30 strictly correlated electrons in a dome-shaped cloud

In continuous three-dimensional space, 30 electrons have a density ρ ∝ (1 − r²/4) for r < 2. Pairs at distance d repel with w = 1/d. V is the least mean repulsion of any plan, a joint distribution of the 30 positions with density ρ.

Bounds on V are rounded outwards (lower ones down, upper ones up), and percentages come from the printed numbers unless stated otherwise.

A first bound uses only ∫r²ρ = 30·(12/7) = 360/7. As Σ_{i<j} d² = 30Σ|r_i|² − |Σr_i|², the mean d² of the 435 pairs is at most (2/29)·(360/7) ≈ 3.55, and since w is falling and convex in d², V is at least 435 times w at that d²: V ≥ 230.

Upper bounds. The mean number N(r) within r is 1, 2, … at r = 0.480, 0.609, 0.702, 0.777, 0.842, 0.900, 0.953, 1.00, 1.05, 1.09, 1.13, 1.17, 1.21, 1.25, 1.29, 1.32, 1.36, 1.39, 1.43, 1.47, 1.50, 1.54, 1.58, 1.61, 1.65, 1.70, 1.74, 1.79, 1.86. Cut ρ into 3000 thin shells of equal weight, deal them into 100 equally likely configurations, optimize each one's angles and rotate it at random. Placing electrons at N(r) = t, 1 + t, 2 + t, … for 0 < t < 1 gives V ≤ 277.607, the zigzag t, 2 − t, 2 + t, 4 − t, 4 + t, … gives 277.513, and annealing the deal gives 277.420 (28 s).

Lower bounds. Suppose w ≥ g = u(r) + u(r′) + Σ_{l≤L} K_l(r, r′) P_l(cos θ) at all radii and mutual angles θ, where each kernel K_l is positive semidefinite. Summed over all pairs and self-pairs, its term is a sum of squared multipole moments, which average at least those of ρ (zero for l > 0). So V ≥ 29∫ρu + ½∬ρρK₀ − ½Σ∫ρK_l(r, r). A semidefinite program finds g in 22 radial splines, and interval arithmetic checks it everywhere, lowering it slightly where needed. Gaps to the best plan are relative to its repulsion:
L | unknowns | V ≥ | gap | time | g at r = r′ = 1.3
0 | 253 | 184.118 | 34% | 5 s | 0.385
1 | 506 | 247.527 | 11% | 10 s | 0.544 + 0.260 cos θ
2 | 759 | 263.445 | 5.0% | 8 s | 0.595 + 0.335 cos θ + 0.124 P₂
3 | 1012 | 272.179 | 1.9% | 10 s | 0.632 + 0.405 cos θ + 0.209 P₂ + 0.089 P₃
4 | 1265 | 275.243 | 0.78% | 13 s | 0.653 + 0.449 cos θ + 0.272 P₂ + 0.143 P₃ + 0.052 P₄
6 | 1771 | 277.121 | 0.11% | 20 s | 0.675 + 0.496 cos θ + 0.338 P₂ + 0.210 P₃ + 0.114 P₄ + 0.052 P₅ + 0.015 P₆
8 | 2277 | 277.193 | 0.082% | 21 s | 0.678 + 0.504 cos θ + 0.350 P₂ + 0.223 P₃ + 0.127 P₄ + 0.062 P₅ + 0.023 P₆ + 0.005 P₇
Terms of g under 0.0005 in size are left out.

So 277.193 ≤ V ≤ 277.420. What follows is uncertified. In the best plan, multipole fluctuations account for 4% of the unrounded gap (l = 2), 4% (l = 3), 3% (l = 4), 5% (l = 5), 3% (l = 6) and 5% (l = 7). The rest is any other l, w − g on the plan's pairs, and discretization.

The bound's derivative approximates the Kantorovich potential v = δV/δρ; a trap −v would balance the repulsion. The last three columns are averages over the best plan, for an electron at r and for the count within r:
r | N(r) | ρ | v − v(1.9) | r² × outward force | distance to nearest neighbour | count's variance
0.28 | 0.20 | 2.2 | 10.6 | 0.19 | 0.84 | 0.2
0.4 | 0.59 | 2.1 | 10.3 | 0.56 | 0.84 | 0.2
0.76 | 3.76 | 1.9 | 8.52 | 3.54 | 0.84 | 0.5
0.95 | 6.95 | 1.7 | 7.25 | 6.54 | 0.88 | 0.7
1.1 | 10.21 | 1.6 | 6.12 | 9.49 | 0.90 | 1.8
1.2 | 12.70 | 1.4 | 5.32 | 11.67 | 0.92 | 3.0
1.3 | 15.38 | 1.3 | 4.51 | 13.81 | 0.90 | 1.5
1.5 | 20.96 | 0.98 | 2.90 | 17.71 | 0.97 | 2.5
1.6 | 23.65 | 0.81 | 2.13 | 19.34 | 1.0 | 1.5
1.7 | 26.09 | 0.62 | 1.39 | 20.79 | 1.0 | 0.7
1.9 | 29.48 | 0.22 | 0 | 23.14 | 1.1 | 0.6

How closely the rounded series for g follow w at r = r′ = 1.3:
θ | w | L = 1 | L = 2 | L = 4 | L = 8
15° | 2.947 | 0.795 | 1.030 | 1.482 | 1.790
30° | 1.486 | 0.769 | 0.963 | 1.260 | 1.384
45° | 1.005 | 0.728 | 0.863 | 0.992 | 1.005
60° | 0.769 | 0.674 | 0.747 | 0.766 | 0.766
75° | 0.632 | 0.611 | 0.632 | 0.619 | 0.631
90° | 0.544 | 0.544 | 0.533 | 0.537 | 0.543
105° | 0.485 | 0.477 | 0.459 | 0.485 | 0.484
120° | 0.444 | 0.414 | 0.412 | 0.442 | 0.444
150° | 0.398 | 0.319 | 0.382 | 0.389 | 0.398
180° | 0.385 | 0.284 | 0.384 | 0.385 | 0.384

Each program's dual is a relaxed pair distribution. In any plan 30 + 2⟨Σ_{i<j} P_l(cos θ)⟩ is a mean square, but these distributions need to keep it nonnegative only for l ≤ L:
l | L = 1 | L = 2 | L = 4 | L = 8 | plan
1 | 0.1 | 0.03 | 0.1 | 0.1 | 0.2
2 | −400 | 1.2 | 0.2 | 0.4 | 0.4
3 | 73 | −421 | 1.4 | 0.5 | 1.0
4 | 347 | 306 | 8 | 6 | 6
5 | −23 | 28 | −231 | 11 | 9
6 | −225 | 306 | 222 | 4 | 6